Frustration among nine commuting Pauli strings on five qubits

Each site has a spin ½ with Pauli matrices X, Y, Z, and a string is a product of these. Using the relations among its commuting terms, find the lowest eigenvalue E₀ of
  (a) H = −3X₁Z₂ − 2Z₄Z₅ + 3Z₂Y₃Z₄ − Z₂Y₃Z₅ − 3Z₃X₄X₅ − 2Y₁X₂X₃Z₄ − Z₁Y₂X₃Z₄ − Y₁Y₂Y₄Y₅ − 2Z₂X₃Y₄X₅
  (b) H = −Z₁Z₂ − 3Z₄X₅ + X₁X₂X₃ − Z₁Z₃Z₄ − 3Z₁Z₃X₅ − X₃X₄Y₅ + 2Y₁X₂Y₃Z₄ − 2Y₁Y₂X₄Y₅ − 2Z₂Y₃X₄Z₅
  (c) H = −3X₁X₂ + 5Z₄Y₅ − 5X₁Z₃Z₄ + 3X₁Z₃Y₅ + 2X₃Y₄X₅ − 3X₃X₄Z₅ − 2Z₁Y₂Y₃Z₄ + 2Y₁Z₂Y₃Z₄ − 3X₁X₂Z₄Y₅
  (d) H = Y₁Z₂ − X₄X₅ − Z₁X₂X₃ − Y₁Z₃X₅ − Z₂Z₃X₅ + X₃Z₄Z₅ + X₃Y₄Y₅ − X₁X₂Y₃X₅ − X₁Y₂Y₄Y₅

(a) Give each string the sign that H favours: g₁ = X₁Z₂, g₂ = Z₄Z₅, g₃ = −Z₂Y₃Z₄, g₄ = Z₂Y₃Z₅, g₅ = Z₃X₄X₅, g₆ = Y₁X₂X₃Z₄, g₇ = Z₁Y₂X₃Z₄, g₈ = Y₁Y₂Y₄Y₅, g₉ = Z₂X₃Y₄X₅. With the projectors uₖ = (1 − gₖ)/2,
  H = −18 + 6u₁ + 4u₂ + 6u₃ + 2u₄ + 6u₅ + 4u₆ + 2u₇ + 2u₈ + 4u₉.

Where a product is −1, at least one factor is −1. Among the frustrated products are
  g₁g₆g₇ = (−Z₁Y₂X₃Z₄)(Z₁Y₂X₃Z₄) = −1, so u₁ + u₆ + u₇ ≥ 1
  g₂g₃g₄ = (−Z₂Y₃Z₅)(Z₂Y₃Z₅) = −1, so u₂ + u₃ + u₄ ≥ 1
With weights 2 and 2 they add up to 2u₁ + 2u₂ + 2u₃ + 2u₄ + 2u₆ + 2u₇ ≥ 4. No coefficient exceeds H's, so E₀ ≥ −18 + 4 = −14.

The strings g₁, g₂, g₃, g₅ and g₆ are independent, so some state has g₁ = g₂ = g₃ = g₅ = g₆ = 1. In it
  g₄ = −g₂g₃ = −1
  g₇ = −g₁g₆ = −1
  g₈ = g₂g₃g₅g₆ = 1
  g₉ = g₃g₅ = 1
It pays for g₄ and g₇, and has energy −18 + 2 + 2 = −14. The bounds meet, so E₀ = −14.

(b) Let g₁ = Z₁Z₂, g₂ = Z₄X₅, g₃ = −X₁X₂X₃, g₄ = Z₁Z₃Z₄, g₅ = Z₁Z₃X₅, g₆ = X₃X₄Y₅, g₇ = −Y₁X₂Y₃Z₄, g₈ = Y₁Y₂X₄Y₅, g₉ = Z₂Y₃X₄Z₅. Then
  H = −16 + 2u₁ + 6u₂ + 2u₃ + 2u₄ + 6u₅ + 2u₆ + 4u₇ + 4u₈ + 4u₉.

Among the frustrated products are
  g₃g₄g₇ = (Y₁X₂Y₃Z₄)(−Y₁X₂Y₃Z₄) = −1, so u₃ + u₄ + u₇ ≥ 1
  g₁g₅g₆g₉ = (Z₂Z₃X₅)(X₃X₄Y₅)(Z₂Y₃X₄Z₅) = (−Z₂Y₃X₄Z₅)(Z₂Y₃X₄Z₅) = −1, so u₁ + u₅ + u₆ + u₉ ≥ 1
With weights 2 and 2 they add up to 2u₁ + 2u₃ + 2u₄ + 2u₅ + 2u₆ + 2u₇ + 2u₉ ≥ 4, so E₀ ≥ −16 + 4 = −12.

The strings g₁, g₂, g₃, g₄ and g₆ are independent, so some state has g₁ = g₂ = g₄ = 1, g₃ = g₆ = −1. In it
  g₅ = g₂g₄ = 1
  g₇ = −g₃g₄ = 1
  g₈ = g₁g₃g₆ = 1
  g₉ = −g₁g₂g₄g₆ = 1
It pays for g₃ and g₆, and has energy −16 + 2 + 2 = −12. The bounds meet, so E₀ = −12.

(c) Let g₁ = X₁X₂, g₂ = −Z₄Y₅, g₃ = X₁Z₃Z₄, g₄ = −X₁Z₃Y₅, g₅ = −X₃Y₄X₅, g₆ = X₃X₄Z₅, g₇ = Z₁Y₂Y₃Z₄, g₈ = −Y₁Z₂Y₃Z₄, g₉ = X₁X₂Z₄Y₅. Then
  H = −28 + 6u₁ + 10u₂ + 10u₃ + 6u₄ + 4u₅ + 6u₆ + 4u₇ + 4u₈ + 6u₉.

Among the frustrated products are
  g₁g₂g₉ = (−X₁X₂Z₄Y₅)(X₁X₂Z₄Y₅) = −1, so u₁ + u₂ + u₉ ≥ 1
  g₁g₇g₈ = (Y₁Z₂Y₃Z₄)(−Y₁Z₂Y₃Z₄) = −1, so u₁ + u₇ + u₈ ≥ 1
  g₂g₅g₆ = (−X₃X₄Z₅)(X₃X₄Z₅) = −1, so u₂ + u₅ + u₆ ≥ 1
With weights 2, 4 and 4 they add up to 6u₁ + 6u₂ + 4u₅ + 4u₆ + 4u₇ + 4u₈ + 2u₉ ≥ 10, so E₀ ≥ −28 + 10 = −18.

The strings g₁, g₂, g₃, g₅ and g₇ are independent, so some state has g₁ = g₅ = −1, g₂ = g₃ = g₇ = 1. In it
  g₄ = g₂g₃ = 1
  g₆ = −g₂g₅ = 1
  g₈ = −g₁g₇ = 1
  g₉ = −g₁g₂ = 1
It pays for g₁ and g₅, and has energy −28 + 6 + 4 = −18. The bounds meet, so E₀ = −18.

(d) Let g₁ = −Y₁Z₂, g₂ = X₄X₅, g₃ = Z₁X₂X₃, g₄ = Y₁Z₃X₅, g₅ = Z₂Z₃X₅, g₆ = −X₃Z₄Z₅, g₇ = −X₃Y₄Y₅, g₈ = X₁X₂Y₃X₅, g₉ = X₁Y₂Y₄Y₅. Then
  H = −9 + 2u₁ + 2u₂ + 2u₃ + 2u₄ + 2u₅ + 2u₆ + 2u₇ + 2u₈ + 2u₉.

Among the frustrated products are
  g₂g₆g₇ = (X₃Y₄Y₅)(−X₃Y₄Y₅) = −1, so u₂ + u₆ + u₇ ≥ 1
  g₃g₄g₈ = (−X₁X₂Y₃X₅)(X₁X₂Y₃X₅) = −1, so u₃ + u₄ + u₈ ≥ 1
With weights 2 and 2 they add up to 2u₂ + 2u₃ + 2u₄ + 2u₆ + 2u₇ + 2u₈ ≥ 4, so E₀ ≥ −9 + 4 = −5.

The strings g₁, g₂, g₃, g₄ and g₆ are independent, so some state has g₁ = g₂ = g₃ = g₆ = 1, g₄ = −1. In it
  g₅ = −g₁g₄ = 1
  g₇ = −g₂g₆ = −1
  g₈ = −g₃g₄ = 1
  g₉ = g₁g₂g₃g₆ = 1
It pays for g₄ and g₇, and has energy −9 + 2 + 2 = −5. The bounds meet, so E₀ = −5.